Casimir inequalities for a spin-½ Heisenberg strip with four sites, one square and two pendant spins per cell

Each cell n ∈ ℤ has spins aₙ, bₙ, cₙ and dₙ of length ½ (ħ = 1), and

H = Σₙ [aₙ·bₙ + aₙ·aₙ₊₁ + bₙ·cₙ + bₙ·dₙ + bₙ·bₙ₊₁].

Bound the ground-state energy per cell, e, in exact rationals by adding angular momenta.

Bounds and percentage ranges are rounded outwards (lower ends down, upper ends up), but a fraction's decimal after ≈ is rounded to the nearest. The gap and percentages come from the printed bounds.

Averaged over n, let x = ⟨aₙ·bₙ⟩, y = ⟨aₙ·aₙ₊₁⟩, z = ⟨bₙ·cₙ + bₙ·dₙ⟩/2 and u = ⟨bₙ·bₙ₊₁⟩, so that e = x + y + 2z + u. A block here is two groups of spins, with one coupling inside each and one between them. The pairs in a group of total length A add up to [A(A + 1) − Σs(s + 1)]/2, and groups of lengths A ≥ B have a scalar product in [−B(A + 1), AB]. A block's lowest level, averaged over its images under the lattice's symmetries, is a linear inequality on the means, and a linear program combines these.

Single bonds give x ≥ −3/4, y ≥ −3/4, z ≥ −3/4 and u ≥ −3/4, so e ≥ −3/4 − 3/4 − 3/2 − 3/4 = −15/4 = −3.75.

Blocks of three spins:
- b₁·(a₁ + c₁) ≥ −½×(1 + 1), so x + z ≥ −1 (the last optimum had −3/2).
- a₂·(a₁ + a₃) ≥ −½×(1 + 1), so y ≥ −1/2 (was −3/4).
- b₁·(c₁ + d₁) ≥ −½×(1 + 1), so z ≥ −1/2 (was −3/4).
- b₂·(b₁ + b₃) ≥ −½×(1 + 1), so u ≥ −1/2 (was −3/4).
Then e = (x + z) + y + z + u ≥ −1 − 1/2 − 1/2 − 1/2 = −5/2 = −2.5. An optimal point is x = −1/2, y = −1/2, z = −1/2, u = −1/2.

Blocks of four spins:
- a₂·(a₁ + b₂ + a₃) ≥ −½×(3/2 + 1), so x + 2y ≥ −5/4 (was −3/2).
- b₁·(a₁ + c₁ + d₁) ≥ −½×(3/2 + 1), so x + 2z ≥ −5/4 (was −3/2).
- b₁·(a₁ + c₁ + b₂) ≥ −½×(3/2 + 1), so x + z + u ≥ −5/4 (was −3/2).
- b₁·(c₁ + d₁ + b₂) ≥ −½×(3/2 + 1), so 2z + u ≥ −5/4 (was −3/2).
Then e = (1/2)(x + 2y) + (1/6)(x + 2z) + (1/3)(x + z + u) + (2/3)(2z + u) ≥ −5/8 − 5/24 − 5/12 − 5/6 = −25/12 ≈ −2.0833. An optimal point is x = −5/12, y = −5/12, z = −5/12, u = −5/12.

Blocks of five spins:
- b₁·(a₁ + c₁ + d₁ + b₂) ≥ −½×(2 + 1), so x + 2z + u ≥ −3/2 (was −5/3).
Then e = (1/2)(x + 2y) + (1/2)(x + 2z + u) + (1/2)(2z + u) ≥ −5/8 − 3/4 − 5/8 = −2. An optimal point is x = −1/4, y = −1/2, z = −1/2, u = −1/4. Such blocks of six gain nothing in x, y, z and u alone.

All two-group blocks of up to six among nine consecutive spins (ordered a₁, b₁, c₁, d₁, a₂, …), with 18 unknowns, stay at −2.

From above, take products of blocks in which two groups at full length are coupled to their least total spin. The projection theorem gives the moments, and a bond between blocks has their product. Periods of 1 and 2 cells were searched.
- Single spins, repeated every two cells: point a₁, c₁, d₁, b₂ up and b₁, a₂, c₂, d₂ down. Then x = −1/4, y = −1/4, z = −1/4 and u = −1/4, so e ≤ −5/4 = −1.25.
- Pairs: nothing lower was found.
- Up to five spins, repeated every two cells: couple a₁ + c₁ + d₁ (spin 3/2) with b₁ to total spin 1, pointing up, so that, for example, ⟨a₁·b₁⟩ = −5/12, ⟨aᶻ₁⟩ = 5/12 and ⟨bᶻ₁⟩ = −1/4; likewise a₂ + c₂ + d₂ with b₂, pointing down. Then x = −5/12, y = −25/144, z = −5/12 and u = −1/16, so e ≤ −107/72 ≈ −1.4861.

Numerically, locally translation-invariant density matrices on 11 spins certify e ≥ −1.810 (1 s for the best cluster tried), and a matrix-product state of bond dimension 32 certifies e ≤ −1.751 (1 s). The gap between the rational bounds −2 and −107/72 is 0.514, about 29% of |e| ≈ 1.751. By the numerical bounds, the rational lower bound's own error is 36 to 49% of that gap.

The matrix-product state has x = −0.292, y = −0.389, z = −0.418 and u = −0.234 (uncertified). Its excess over −2 is the sum of each inequality's slack times its multiplier:

inequality | slack | multiplier | product
x + 2y ≥ −5/4 | 0.180 | 1/2 | 0.090
x + 2z + u ≥ −3/2 | 0.138 | 1/2 | 0.069
2z + u ≥ −5/4 | 0.180 | 1/2 | 0.090

These products, from the rounded means, add up to 0.249.

With coupling J on the u bonds, e = x + y + 2z + Ju. Other blocks then matter too:
- b₂·(b₁ + c₂ + d₂ + b₃) ≥ −½×(2 + 1), so z + u ≥ −3/4.
- b₂·(b₁ + a₂ + c₂ + d₂ + b₃) ≥ −½×(5/2 + 1), so x + 2z + 2u ≥ −7/4.

J | optimal x, y, z, u | e ≥
0 to 2 | −1/4, −1/2, −1/2, −1/4 | −7/4 − (1/4)J
2 to 4 | −1/4, −1/2, −1/4, −1/2 | −5/4 − (1/2)J